A lower bound worked in full for CPO⁻, (4e, 4o)

The model geometry is linear, with these bond lengths in Å: C–P 1.60; P–O 1.53. H is the Coulomb Hamiltonian of 4 electrons in the 4 natural orbitals of a ¹A₁ CASSCF/cc-pVDZ solution, with 13 inner orbitals (9 a₁, 2 b₁, 2 b₂) kept full.

Orbitals (C2v labels; main atomic weights):
1 (b₁), 2 (b₂): π(C–P); C 2p 50%, P 3p 41%
3 (b₁), 4 (b₂): π*(C–P); C 2p 50%, P 3p 43%

With E_pq = Σ_σ a†_pσ a_qσ, and leaving out the constant energy of the nuclei and inner orbitals, H = Σ h_pq E_pq + ½ Σ (pq|rs)(E_pq E_rs − δ_qr E_ps). The integrals below, rounded to whole millihartrees (mEh), define this finite model, whose lower bounds say nothing about the continuum. Those not related to them by permutation symmetry are zero.
h₁₁ = −1210, h₂₂ = −1210, h₃₃ = −957, h₄₄ = −957, h₁₃ = 117, h₂₄ = 117
(11|11) = 393, (22|22) = 393, (33|33) = 426, (44|44) = 426, (11|22) = 360, (11|33) = 395, (11|44) = 366, (22|33) = 366, (22|44) = 395, (33|44) = 391
(12|12) = 16, (13|13) = 114, (14|14) = 11, (23|23) = 11, (24|24) = 114, (34|34) = 17
(11|13) = −43, (11|24) = −39, (12|14) = −2, (12|23) = −2, (12|34) = 14, (13|22) = −39, (13|24) = 92, (13|33) = −63, (13|44) = −56, (14|23) = 11, (14|34) = −4, (22|24) = −43, (23|34) = −4, (24|33) = −56, (24|44) = −63

Enclose its lowest singlet energy E by a trial state and a certificate short enough to check.

Energy bounds are rounded outwards (lower ones down, upper ones up), and floors on eigenvalues and the certificate's constant are rounded down. Gaps come from the printed energies.

The determinant Φ with occupations |2200⟩ has E₀ = 2h₁₁ + 2h₂₂ + (11|11) + (22|22) + 4(11|22) − 2(12|12) = −2646. These orthogonal functions have its spin:
E₃₁E₄₂Φ, with squared norm 4 and coupling to Φ 4(13|24) − 2(14|23) = 346
E₃₁²Φ/2, with coupling to Φ (13|13) = 114, lies −2h₁₁ + 2h₃₃ − (11|11) + (33|33) − 4(11|22) + 4(22|33) + 2(12|12) − 2(23|23) = 573 above it
E₄₂²Φ/2, with coupling to Φ (24|24) = 114
E₃₁²E₄₂²Φ/4, with coupling to Φ 0
On Φ and these, H − E₀ has the lower triangle [0; 346, 3142; 114, 340, 573; 114, 340, 0, 573; 0, 346, 114, 114, 1200]. The coefficients 1, −0.08, −0.15, −0.15, 0.05 give E ≤ −2646 − 64.7342/1.0731 ≤ −2706.32. Full CI, which is numerically exact, gives E ≤ −2708.381, so the correlation energy E₀ − E is 62.381 mEh.

On 4 electrons, H is a sum over pairs of K = (h + h′)/3 + v, where h and h′ act on the pair's two electrons and v is their repulsion. A singlet has on average 3 singlet and 3 triplet pairs. Each costs at least K's lowest eigenvalue for its spin (the D condition). The normalized pair 11 has 2×(−1210)/3 + 393 = −413.7, and 12 has (−1210 − 1210)/3 + 360 ± 16. Here are K's blocks, as rounded lower triangles, each with a floor on its eigenvalues that was proved by exact elimination.
Singlet 11, 13, 22, 24, 33, 44: [−413.7; −5.7, −213.3; 16.0, −2.8, −413.7; −2.8, 25.0, −5.7, −213.3; 114.0, −33.9, 11.0, −5.7, −212.0; 11.0, −5.7, 114.0, −33.9, 17.0, −212.0] ≥ −473.5
Singlet 12, 14, 23, 34: [−430.7; −2.0, −345.3; −2.0, 106.0, −345.3; 103.0, −21.0, −21.0, −230.0] ≥ −474.5
Triplet 12, 14, 23, 34: [−462.7; 2.0, −367.3; −2.0, −78.0, −367.3; 81.0, −13.0, 13.0, −264.0] ≥ −492.0
Triplet 13, 24: [−441.3; 3.0, −441.3] ≥ −444.4
So E ≥ −3×474.5 − 3×492.0 = −2899.5, a gap of 306% of the correlation energy.

Holes give the Q condition. The full shell has the Fock elements F₁₁ = −1210 + 393 + 2×360 − 16 + 2×395 − 114 + 2×366 − 11 = 1284, F₂₂ = −1210 + 393 + 2×360 − 16 + 2×366 − 11 + 2×395 − 114 = 1284, F₃₃ = −957 + 426 + 2×395 − 114 + 2×366 − 11 + 2×391 − 17 = 1631, F₄₄ = −957 + 426 + 2×366 − 11 + 2×395 − 114 + 2×391 − 17 = 1631, F₁₃ = −173 and F₂₄ = −173, and the energy tr(h + F) = 1496. Its 4 holes have −F for h and the same repulsion, and form 3 singlet and 3 triplet pairs.
Singlet 11, 13, 22, 24, 33, 44: [−463.0; 20.7, −462.7; 16.0, −2.8, −463.0; −2.8, 25.0, 20.7, −462.7; 114.0, −7.5, 11.0, −5.7, −661.3; 11.0, −5.7, 114.0, −7.5, 17.0, −661.3] ≥ −722.6
Singlet 12, 14, 23, 34: [−480.0; 16.7, −594.7; 16.7, 106.0, −594.7; 103.0, −2.3, −2.3, −679.3] ≥ −723.7
Triplet 12, 14, 23, 34: [−512.0; 20.7, −616.7; −20.7, −78.0, −616.7; 81.0, 5.7, −5.7, −713.3] ≥ −741.9
Triplet 13, 24: [−690.7; 3.0, −690.7] ≥ −693.7
So E ≥ 1496 − 3×723.7 − 3×741.9 = −2900.8, a gap of 308%.

Subtracting squares first does better. Let γ_pq = ⟨E_pq⟩ and Γ_pq,rs = Σ_στ ⟨a†_pσ a†_qτ a_sτ a_rσ⟩ = Γ_qp,sr = Γ_rs,pq in a real state, so that ⟨H⟩ = Σ h_pq γ_pq + ½ Σ (pr|qs) Γ_pq,rs. ‖B‖² is ⟨B†B⟩ summed over any spin components, P†_pq = a†_p↑a†_q↓ + a†_q↑a†_p↓ (one term if p = q), and σ_pq = a†_p σ a_q with Pauli's matrices.
s₁ = ‖E₂₄ + 0.61E₁₃ + 0.26E₃₁ + 0.26E₄₂‖² = 0.0676γ₁₁ + 0.0676γ₂₂ + 0.3721γ₃₃ + γ₄₄ + 0.4397Γ₁₃,₃₁ + 1.0676Γ₂₄,₄₂ + 0.3172Γ₁₁,₃₃ + 0.8372Γ₁₂,₃₄ + 1.3552Γ₁₄,₃₂ + 0.52Γ₂₂,₄₄
s₂ = ‖E₁₃ + 0.16E₃₁ + 0.16E₄₂ + 0.05E₂₂‖² = 0.0256γ₁₁ + 0.0281γ₂₂ + γ₃₃ + 1.0256Γ₁₃,₃₁ + 0.0025Γ₂₂,₂₂ + 0.0256Γ₂₄,₄₂ + 0.32Γ₁₁,₃₃ + 0.116Γ₁₂,₃₂ + 0.32Γ₁₂,₃₄ + 0.0512Γ₁₄,₃₂ + 0.016Γ₂₂,₂₄
s₃ = ‖σ₂₄ + 0.52σ₁₃ − 0.21σ₄₂ − 0.15σ₃₁‖² = 0.0675γ₁₁ + 0.1323γ₂₂ + 0.8112γ₃₃ + 3γ₄₄ − 0.5858Γ₁₃,₁₃ − 0.2929Γ₁₃,₃₁ − 2.0882Γ₂₄,₂₄ − 1.0441Γ₂₄,₄₂ + 0.468Γ₁₁,₃₃ + 0.5184Γ₁₂,₃₄ + 1.0368Γ₁₂,₄₃ − 2.206Γ₁₄,₂₃ − 1.103Γ₁₄,₃₂ + 1.26Γ₂₂,₄₄
s₄ = ‖P†₁₁ + 0.36P†₂₂ + 0.18P†₃₃ + 0.12P†₄₄‖² = 1.1764 − γ₁₁ − 0.1296γ₂₂ − 0.0324γ₃₃ − 0.0144γ₄₄ + 0.5Γ₁₁,₁₁ + 0.0648Γ₂₂,₂₂ + 0.0162Γ₃₃,₃₃ + 0.0072Γ₄₄,₄₄ + 0.36Γ₁₁,₂₂ + 0.18Γ₁₁,₃₃ + 0.12Γ₁₁,₄₄ + 0.0648Γ₂₂,₃₃ + 0.0432Γ₂₂,₄₄ + 0.0216Γ₃₃,₄₄
s₅ = ‖E₁₂ + 0.89E₃₄‖² = γ₂₂ + 0.7921γ₄₄ + Γ₁₂,₂₁ + 0.7921Γ₃₄,₄₃ + 1.78Γ₁₄,₂₃
s₆ = ‖P†₂₂ − 0.37P†₁₁ + 0.15P†₄₄ − 0.03P†₃₃‖² = 1.1603 − 0.1369γ₁₁ − γ₂₂ − 0.0009γ₃₃ − 0.0225γ₄₄ + 0.06845Γ₁₁,₁₁ + 0.5Γ₂₂,₂₂ + 0.00045Γ₃₃,₃₃ + 0.01125Γ₄₄,₄₄ − 0.37Γ₁₁,₂₂ + 0.0111Γ₁₁,₃₃ − 0.0555Γ₁₁,₄₄ − 0.03Γ₂₂,₃₃ + 0.15Γ₂₂,₄₄ − 0.0045Γ₃₃,₄₄
s₇ = ‖E₁₄ + 0.84E₂₃ − 0.03E₂₁‖² = 0.0009γ₁₁ + 0.7056γ₃₃ + γ₄₄ − 0.0504γ₁₃ + 0.0009Γ₁₂,₂₁ + Γ₁₄,₄₁ + 0.7056Γ₂₃,₃₂ − 0.06Γ₁₁,₂₄ − 0.0504Γ₁₂,₂₃ + 1.68Γ₁₃,₄₂
s₈ = ‖E₁₃ − 0.25E₄₄ + 0.16E₃₁ + 0.15E₄₂‖² = 0.0256γ₁₁ + 0.0225γ₂₂ + γ₃₃ + 0.0625γ₄₄ − 0.075γ₂₄ + 1.0256Γ₁₃,₃₁ + 0.0225Γ₂₄,₄₂ + 0.0625Γ₄₄,₄₄ + 0.32Γ₁₁,₃₃ + 0.3Γ₁₂,₃₄ + 0.048Γ₁₄,₃₂ − 0.58Γ₁₄,₃₄ − 0.075Γ₂₄,₄₄
s₉ = ‖E₂₃ − 0.87E₁₄ − 0.8E₂₁‖² = 0.64γ₁₁ + γ₃₃ + 0.7569γ₄₄ − 1.6γ₁₃ + 0.64Γ₁₂,₂₁ + 0.7569Γ₁₄,₄₁ + Γ₂₃,₃₂ + 1.392Γ₁₁,₂₄ − 1.6Γ₁₂,₂₃ − 1.74Γ₁₃,₄₂

In ⟨H⟩ − 157.2s₁ − 62s₂ − 13s₃ − 50s₄ − 17.1s₅ − 10s₆ − 27s₇ − 43s₈ − 0.9s₉, these coefficients change:
constant: −1.1764×50 − 1.1603×10 ≥ −70.43
γ₁₁: −1210 − 0.0676×157.2 − 0.0256×62 − 0.0675×13 + 50 + 0.1369×10 − 0.0009×27 − 0.0256×43 − 0.64×0.9 ≈ −1173.42
γ₂₂: −1210 − 0.0676×157.2 − 0.0281×62 − 0.1323×13 + 0.1296×50 − 17.1 + 10 − 0.0225×43 ≈ −1225.68
γ₃₃: −957 − 0.3721×157.2 − 62 − 0.8112×13 + 0.0324×50 + 0.0009×10 − 0.7056×27 − 43 − 0.9 ≈ −1149.36
γ₄₄: −957 − 157.2 − 3×13 + 0.0144×50 − 0.7921×17.1 + 0.0225×10 − 27 − 0.0625×43 − 0.7569×0.9 ≈ −1196.17
γ₁₃: 234 + 0.0504×27 + 1.6×0.9 ≈ 236.8
γ₂₄: 234 + 0.075×43 ≈ 237.23
Γ₁₁,₁₁: 196.5 − 0.5×50 − 0.06845×10 ≈ 170.82
Γ₁₂,₂₁: 16 − 17.1 − 0.0009×27 − 0.64×0.9 ≈ −1.7
Γ₁₃,₁₃: 395 + 0.5858×13 ≈ 402.62
Γ₁₃,₃₁: 114 − 0.4397×157.2 − 1.0256×62 + 0.2929×13 − 1.0256×43 ≈ −59
Γ₁₄,₄₁: 11 − 27 − 0.7569×0.9 ≈ −16.68
Γ₂₂,₂₂: 196.5 − 0.0025×62 − 0.0648×50 − 0.5×10 ≈ 188.11
Γ₂₃,₃₂: 11 − 0.7056×27 − 0.9 ≈ −8.95
Γ₂₄,₂₄: 395 + 2.0882×13 ≈ 422.15
Γ₂₄,₄₂: 114 − 1.0676×157.2 − 0.0256×62 + 1.0441×13 − 0.0225×43 ≈ −42.81
Γ₃₃,₃₃: 213 − 0.0162×50 − 0.00045×10 ≈ 212.19
Γ₃₄,₄₃: 17 − 0.7921×17.1 ≈ 3.46
Γ₄₄,₄₄: 213 − 0.0072×50 − 0.01125×10 − 0.0625×43 = 209.84
Γ₁₁,₂₂: 16 − 0.36×50 + 0.37×10 = 1.7
Γ₁₁,₂₄: −4 + 0.06×27 − 1.392×0.9 ≈ −3.63
Γ₁₁,₃₃: 114 − 0.3172×157.2 − 0.32×62 − 0.468×13 − 0.18×50 − 0.0111×10 − 0.32×43 ≈ 15.34
Γ₁₁,₄₄: 11 − 0.12×50 + 0.0555×10 ≈ 5.56
Γ₁₂,₂₃: −4 + 0.0504×27 + 1.6×0.9 ≈ −1.2
Γ₁₂,₃₂: −78 − 0.116×62 ≈ −85.19
Γ₁₂,₃₄: 184 − 0.8372×157.2 − 0.32×62 − 0.5184×13 − 0.3×43 ≈ 12.91
Γ₁₂,₄₃: 22 − 1.0368×13 ≈ 8.52
Γ₁₃,₄₂: 22 − 1.68×27 + 1.74×0.9 ≈ −21.79
Γ₁₄,₂₃: 28 + 2.206×13 − 1.78×17.1 = 26.24
Γ₁₄,₃₂: 184 − 1.3552×157.2 − 0.0512×62 + 1.103×13 − 0.048×43 ≈ −19.94
Γ₁₄,₃₄: −112 + 0.58×43 = −87.06
Γ₂₂,₂₄: −86 − 0.016×62 ≈ −86.99
Γ₂₂,₃₃: 11 − 0.0648×50 + 0.03×10 = 8.06
Γ₂₂,₄₄: 114 − 0.52×157.2 − 1.26×13 − 0.0432×50 − 0.15×10 ≈ 12.22
Γ₂₄,₄₄: −126 + 0.075×43 ≈ −122.78
Γ₃₃,₄₄: 17 − 0.0216×50 + 0.0045×10 ≈ 15.97
Sharing each, unrounded, among its equal moments gives new integrals, and a new K.
Singlet 11, 13, 22, 24, 33, 44: [−440.65; −5.00, −430.65; 1.70, −2.83, −440.91; −2.57, 3.10, −5.60, −427.94; 15.34, −33.28, 8.06, −5.66, −341.87; 5.56, −5.66, 12.22, −30.90, 15.97, −377.77] ≥ −443.49
Singlet 12, 14, 23, 34: [−441.40; −1.46, −440.55; −3.73, 3.15, −434.63; 10.72, −8.06, −20.46, −387.39] ≥ −443.48
Triplet 12, 14, 23, 34: [−438.00; 2.54, −407.18; 2.53, 23.09, −416.73; 2.20, −0.06, 12.46, −394.30] ≥ −438.32
Triplet 13, 24: [−312.65; 24.90, −342.33] ≥ −356.48
So E ≥ −70.43 − 3×443.49 − 3×438.32 = −2715.86, a gap of 12%, and with the short trial state −2715.86 ≤ E ≤ −2706.32.

What each square buys, with the weights optimized afresh each time:
square | E ≥ with those up to it | E ≥ with all but it
s₁ | −2765.6 | −2867.3
s₂ | −2756.0 | −2722.9
s₃ | −2747.0 | −2730.3
s₄ | −2738.6 | −2745.0
s₅ | −2725.9 | −2736.3
s₆ | −2720.9 | −2722.1
s₇ | −2718.0 | −2720.9
s₈ | −2716.4 | −2718.0
s₉ | −2715.5 | −2716.4

A semidefinite program over all squares of aa, a†a† and a†a (DQG) certifies −2710.68 (a gap of 3.7%, in 0.02 s). Adding T1 and T2′, the sums of two squares of cubic operators whose three-electron terms cancel, gives −2709.095 (a gap of 1.1%, in 0.04 s).